Keeping one direction of a positive remainder for a Morse-like well

(a) A particle on the line has H = −d²/dx² + V with V = (1/4)e^(−4x) + e^(−2x) − 4e^(−x) (ħ²/2m = 1). E₀ is its lowest energy. Compare V with a solvable potential, then improve that bound by the Cauchy–Schwarz inequality.
(b) As in (a), with V = e^(−4x) + e^(−2x) − 4e^(−x).

Bounds are rounded outwards (lower ones down, upper ones up). Percentages come from the rounded numbers as printed.

(a) Put y = e^(−x) > 0, so that y′ = −y and V = y⁴/4 + y² − 4y.

With the Morse potential V₀ = 4y² − 8y, H₀ has levels eₙ = −(3/2 − n)² for n < 3/2, and a continuum from 0. It has φ = y^(3/2) e^(−2y) at energy e₀ = −9/4 and a gap Δ = 2 above it. The remainder P = V − V₀ is nonnegative,
  V − V₀ = y⁴/4 − 3y² + 4y = y(y − 2)²(y/4 + 1) ≥ 0
and dropping it gives E₀ ≥ −9/4.

Keep instead P ≥ |Pφ⟩⟨Pφ|/⟨P⟩ and H₀ ≥ e₀ + Δ(1 − |φ⟩⟨φ|). Their sum exceeds e₀ by at least the lower eigenvalue δ of a 2 × 2 matrix on the span of φ and Pφ, with trace Δ + ⟨P²⟩/⟨P⟩ and determinant Δ⟨P⟩. Averaging over the normalized φ², ⟨yⁿ⁺¹⟩/⟨yⁿ⟩ = (n + 3)/4, so ⟨y⟩ = 3/4, ⟨y²⟩ = 3/4, ⟨y³⟩ = 15/16, ⟨y⁴⟩ = 45/32, ⟨y⁵⟩ = 315/128, ⟨y⁶⟩ = 315/64 and ⟨y⁸⟩ = 14175/512. Then
  ⟨P⟩ = ⟨y⁴/4 − 3y² + 4y⟩ = 45/128 − 9/4 + 3 = 141/128
  ⟨P²⟩ = ⟨y⁸/16 − 3y⁶/2 + 2y⁵ + 9y⁴ − 24y³ + 16y²⟩ = 14175/8192 − 945/128 + 315/64 + 405/32 − 45/2 + 12 = 11679/8192
  trace = 2 + (11679/8192)/(141/128) = 9909/3008 and determinant = 141/64
so E₀ ≥ −9/4 + δ = −9/4 + 9909/6016 − √((9909/6016)² − 141/64) > −1.317. From above, φ itself gives E₀ ≤ −9/4 + 141/128 = −147/128 < −1.148.

Take ψ = (1 + 4y/3)φ with φ = y e^(−2y), so that ψ′/φ = 8y²/3 − 2y/3 − 1. Averaging over the normalized φ², ⟨yⁿ⁺¹⟩/⟨yⁿ⟩ = (n + 2)/4, so ⟨y⟩ = 1/2, ⟨y²⟩ = 3/8, ⟨y³⟩ = 3/8, ⟨y⁴⟩ = 15/32, ⟨y⁵⟩ = 45/64 and ⟨y⁶⟩ = 315/256. Then
  norm = ⟨16y²/9 + 8y/3 + 1⟩ = 2/3 + 4/3 + 1 = 3
  kinetic = ⟨64y⁴/9 − 32y³/9 − 44y²/9 + 4y/3 + 1⟩ = 10/3 − 4/3 − 11/6 + 2/3 + 1 = 11/6
  potential = ⟨4y⁶/9 + 2y⁵/3 + 73y⁴/36 − 40y³/9 − 29y²/3 − 4y⟩ = 35/64 + 15/32 + 365/384 − 5/3 − 29/8 − 2 = −2045/384
and E₀ ≤ (11/6 − 2045/384)/3 = −149/128 < −1.164.

So −1.317 ≤ E₀ ≤ −1.164, a gap of 13% of the binding energy. Numerically (uncertified) E₀ ≈ −1.1702. On the same scale the lower bounds −2.250 and −1.317 miss it by 92% and 13%, and the upper bounds −1.148 and −1.164 by 1.9% and 0.53%. The projection recovers 86% of what dropping P lost.

(b) Put y = e^(−x) > 0, so that y′ = −y and V = y⁴ + y² − 4y.

With the Morse potential V₀ = 4y² − 6y, H₀ has levels eₙ = −(1 − n)² for n < 1, and a continuum from 0. It has φ = y e^(−2y) at energy e₀ = −1 and a gap Δ = 1 above it. The remainder P = V − V₀ is nonnegative,
  V − V₀ = y⁴ − 3y² + 2y = y(y − 1)²(y + 2) ≥ 0
and dropping it gives E₀ ≥ −1.

Averaging over the normalized φ², ⟨yⁿ⁺¹⟩/⟨yⁿ⟩ = (n + 2)/4, so ⟨y⟩ = 1/2, ⟨y²⟩ = 3/8, ⟨y³⟩ = 3/8, ⟨y⁴⟩ = 15/32, ⟨y⁵⟩ = 45/64, ⟨y⁶⟩ = 315/256 and ⟨y⁸⟩ = 2835/512. Then
  ⟨P⟩ = ⟨y⁴ − 3y² + 2y⟩ = 15/32 − 9/8 + 1 = 11/32
  ⟨P²⟩ = ⟨y⁸ − 6y⁶ + 4y⁵ + 9y⁴ − 12y³ + 4y²⟩ = 2835/512 − 945/128 + 45/16 + 135/32 − 9/2 + 3/2 = 1119/512
  trace = 1 + (1119/512)/(11/32) = 1295/176 and determinant = 11/32
so E₀ ≥ −1 + δ = −1 + 1295/352 − √((1295/352)² − 11/32) > −0.953. From above, φ itself gives E₀ ≤ −1 + 11/32 = −21/32 < −0.656.

Take ψ = (1 + 8y/3)φ with φ = y^(2/3) e^(−8y/3), so that ψ′/φ = 64y²/9 − 16y/9 − 2/3. Averaging over the normalized φ², ⟨yⁿ⁺¹⟩/⟨yⁿ⟩ = (3n + 4)/16, so ⟨y⟩ = 1/4, ⟨y²⟩ = 7/64, ⟨y³⟩ = 35/512, ⟨y⁴⟩ = 455/8192, ⟨y⁵⟩ = 455/8192 and ⟨y⁶⟩ = 8645/131072. Then
  norm = ⟨64y²/9 + 16y/3 + 1⟩ = 7/9 + 4/3 + 1 = 28/9
  kinetic = ⟨4096y⁴/81 − 2048y³/81 − 512y²/81 + 64y/27 + 4/9⟩ = 455/162 − 140/81 − 56/81 + 16/27 + 4/9 = 77/54
  potential = ⟨64y⁶/9 + 16y⁵/3 + 73y⁴/9 − 208y³/9 − 61y²/3 − 4y⟩ = 8645/18432 + 455/1536 + 33215/73728 − 455/288 − 427/192 − 1 = −264541/73728
and E₀ ≤ (77/54 − 264541/73728)/(28/9) < −0.694.

So −0.953 ≤ E₀ ≤ −0.694, a gap of 37% of the binding energy. Numerically (uncertified) E₀ ≈ −0.7042. On the same scale the lower bounds −1.000 and −0.953 miss it by 42% and 35%, and the upper bounds −0.656 and −0.694 by 6.8% and 1.4%. The projection recovers 16% of what dropping P lost.